An electron in a tetragonal nanocrystal with 20 facets

In nm, the crystal is cut out by x ≤ 3, x + 2z ≤ 7 and x + y + 2z ≤ 9, with their images under all sign changes and the exchange of x and y. Bound the lowest eigenvalue λ of the continuum −∇² with hard walls, and the confinement energy 38.1λ/m meV for an effective mass of m = 0.25 electron masses.

Bounds are rounded outwards (lower ones down, upper ones up). Gaps, percentages and energies in meV come from the printed bounds.

facet | copies | corners | area | distance from (0, 0, 0) | copies×area/distance
x = 3 | 4 | (3, −3, −3/2), (3, −2, −2), (3, 2, −2), (3, 3, −3/2), (3, 3, 3/2), (3, 2, 2), (3, −2, 2), (3, −3, 3/2) | 23 | 3 | 92/3
x + 2z = 7 | 8 | (2, −2, 5/2), (3, −2, 2), (3, 2, 2), (2, 2, 5/2), (0, 0, 7/2) | 4√5 | 7√5/5 | 160/7
x + y + 2z = 9 | 8 | (2, 2, 5/2), (3, 2, 2), (3, 3, 3/2), (2, 3, 2) | √6/2 | 3√6/2 | 8/3

The volume is 92 + 224/3 + 12 = 536/3, and a ball of that volume has a lower level (Faber–Krahn), so λ ≥ 0.8084. A trial state that is constant on scaled copies of the surface gives λ ≤ π²Σ(area/distance)/(3×volume) ≈ π²×56.190/(3×178.67), at most 1.035.

The section at height z or −z has the area S = 36 for 0 ≤ z ≤ 3/2, 18 + 24z − 8z² for 3/2 ≤ z ≤ 2, 146 − 72z + 8z² for 2 ≤ z ≤ 5/2 and 196 − 112z + 16z² for 5/2 ≤ z ≤ 7/2. By Faber–Krahn in the plane it costs at least V = (2.4048255…)²π/S, so the lowest level of −f″ + Vf is a lower bound. With each slab's least V, integrate −f″ + Vf = 0.751f downwards from f(7/2) = 0:

down to z | largest S | V ≥ | −f′/f
3.4 | 0.1600 | 113 | 13.5
3.2 | 1.440 | 12.6 | 4.65
3 | 4.000 | 4.54 | 2.85
2.8 | 7.840 | 2.31 | 2.02
2.6 | 12.96 | 1.40 | 1.54
2.4 | 19.28 | 0.942 | 1.21
2.2 | 26.32 | 0.690 | 0.961
2 | 34.00 | 0.534 | 0.769
1.8 | 35.28 | 0.514 | 0.625
1.6 | 35.92 | 0.505 | 0.512
1.4 | 36.00 | 0.504 | 0.419
1.2 | 36.00 | 0.504 | 0.341
1 | 36.00 | 0.504 | 0.273
0.8 | 36.00 | 0.504 | 0.212
0.6 | 36.00 | 0.504 | 0.155
0.4 | 36.00 | 0.504 | 0.103
0.2 | 36.00 | 0.504 | 0.052
0 | 36.00 | 0.504 | 0.0024

With no node and f still growing at the middle, λ ≥ 0.751. Among states even under x → −x, y → −y and z → −z, Liu's Crouzeix–Raviart bound (9240 faces) puts the first two levels above 0.830 and 2.55. Given the second, Lehmann–Goerisch turns each Ritz upper bound into a lower one, here with polynomials on 94 tetrahedra:

degree | functions | lower | upper | gap/upper | time
2 | 123 | 0.868 | 0.885 | 1.9% | 20 ms
3 | 415 | 0.87360 | 0.87408 | 0.055% | 60 ms
4 | 986 | 0.873758 | 0.873841 | 0.0095% | 0.1 s
6 | 3341 | 0.873789 | 0.873803 | 0.0016% | 0.8 s

With 0.873789 ≤ λ ≤ 0.873803, the energy is 133.165 to 133.168 meV, of which Faber–Krahn proves 93% and the slices 86%. The lowest level that is odd under x → −x lies in [1.74201, 1.74226], by the same method, so it is 132.31 to 132.36 meV higher. The lowest level that is odd under z → −z lies in [1.81881, 1.81925], by the same method, so it is 144.01 to 144.09 meV higher.